Anticommutation bounds for Ising bonds with mixed axes in a field on a strip of 6 edge-sharing triangles

With Pauli matrices X, Y, Z on 8 sites, H is the sum of
−XᵢXⱼ on i–j = 1–3, 2–4, 3–5, 4–6, 5–7, 6–8
−ZᵢZⱼ on i–j = 1–2, 3–4, 4–5, 5–6, 7–8
−2YᵢYⱼ on i–j = 2–3, 6–7
−2Zᵢ on every site
Bound its lowest eigenvalue E₀.

Bounds, including those on the stars' eigenvalues, are rounded outwards (lower ones down, upper ones up). Percentages come from the printed bounds.

The 21 terms alone give E₀ ≥ −11×1 − 10×2 = −31. If strings P anticommute in pairs, (Σ cP)² = Σ c². Split H into such groups, and add up their minima:
  −X₁X₃ − 2Z₁ ≥ −√5
  −X₂X₄ − 2Y₂Y₃ − 2Z₂ ≥ −3
  −X₃X₅ − 2Z₃ ≥ −√5
  −X₄X₆ − 2Z₄ ≥ −√5
  −X₅X₇ − 2Y₆Y₇ − 2Z₇ ≥ −3
  −X₆X₈ − 2Z₈ ≥ −√5
  the 7 terms left, one by one, ≥ −9
So E₀ ≥ −4×√5 − 2×3 − 5×1 − 2×2 ≥ −23.945.

Halving some terms between two groups does better:
  −0.5X₁X₃ − Z₁Z₂ ≥ −√1.25
  −0.5X₁X₃ − 2Z₁ ≥ −√4.25
  −0.5X₂X₄ − Y₂Y₃ − 2Z₂ ≥ −√5.25
  −0.5X₂X₄ − 2Z₄ ≥ −√4.25
  −0.5X₃X₅ − Y₂Y₃ − 2Z₃ ≥ −√5.25
  −0.5X₃X₅ − 2Z₅ ≥ −√4.25
  −0.5X₄X₆ − Z₃Z₄ ≥ −√1.25
  −0.5X₄X₆ − Z₄Z₅ ≥ −√1.25
  −0.5X₅X₇ − Z₇Z₈ ≥ −√1.25
  −0.5X₅X₇ − Y₆Y₇ − 2Z₇ ≥ −√5.25
  −0.5X₆X₈ − Y₆Y₇ − 2Z₆ ≥ −√5.25
  −0.5X₆X₈ − 2Z₈ ≥ −√4.25
  −Z₅Z₆ ≥ −1
So E₀ ≥ −4×√1.25 − 4×√4.25 − 4×√5.25 − 1 ≥ −22.884.

Or split H into stars, each with the field on a site and half of each of its bonds. Their lowest eigenvalues are at least −2.55 for {1,8}, −2.739 for {2,7}, −2.873 for {3,6} and −3.163 for {4,5}, so E₀ ≥ −22.65.

From above, take a stabilizer state with Z₁ = Z₂ = Z₃ = Z₄ = Z₅ = Z₆ = Z₇ = Z₈ = +1. Then Z₁Z₂ = Z₁·Z₂ = +1, Z₃Z₄ = Z₃·Z₄ = +1, Z₄Z₅ = Z₄·Z₅ = +1, Z₅Z₆ = Z₅·Z₆ = +1 and Z₇Z₈ = Z₇·Z₈ = +1. The other 8 terms average 0, as each anticommutes with one of these (X₁X₃ with Z₁, X₂X₄ with Z₂, X₃X₅ with Z₃, X₄X₆ with Z₄, X₅X₇ with Z₅, X₆X₈ with Z₆, Y₂Y₃ with Z₂, Y₆Y₇ with Z₆). So E₀ ≤ −8×2 − 5×1 = −21.

Diagonalization certifies −22.08419 ≤ E₀ ≤ −22.08418. Relative to that upper bound, the groups are 3.6% off, the stars 2.6% and the stabilizer state 4.9%. A moment bound minimizes ⟨H⟩ requiring only ⟨O†O⟩ ≥ 0, for O in the span of 1 and:
  the 24 single Paulis (52 moments after symmetry): E₀ ≥ −22.636, 2.5% off
  the 21 terms, knowing only which anticommute (Lovász): E₀ ≥ −22.466, 1.7% off
  the terms, with their true products (90 moments): E₀ ≥ −22.353, 1.2% off
  + all strings on a site or bond (687 moments, 0.3 s): E₀ ≥ −22.08424, <0.001% off
  + products of touching terms (902 moments, 0.6 s): E₀ ≥ −22.08420, <0.001% off
  + products of any two terms (1890 moments, 7 s): E₀ ≥ −22.08419, <0.001% off

Uncertified means of each type of term:
term | Lovász | last relaxation | a ground state
XX | 0.267 | 0.146 | 0.146
ZZ | 0.924 | 0.927 | 0.927
YY | 0.305 | 0.307 | 0.307
Z | 0.939 | 0.959 | 0.959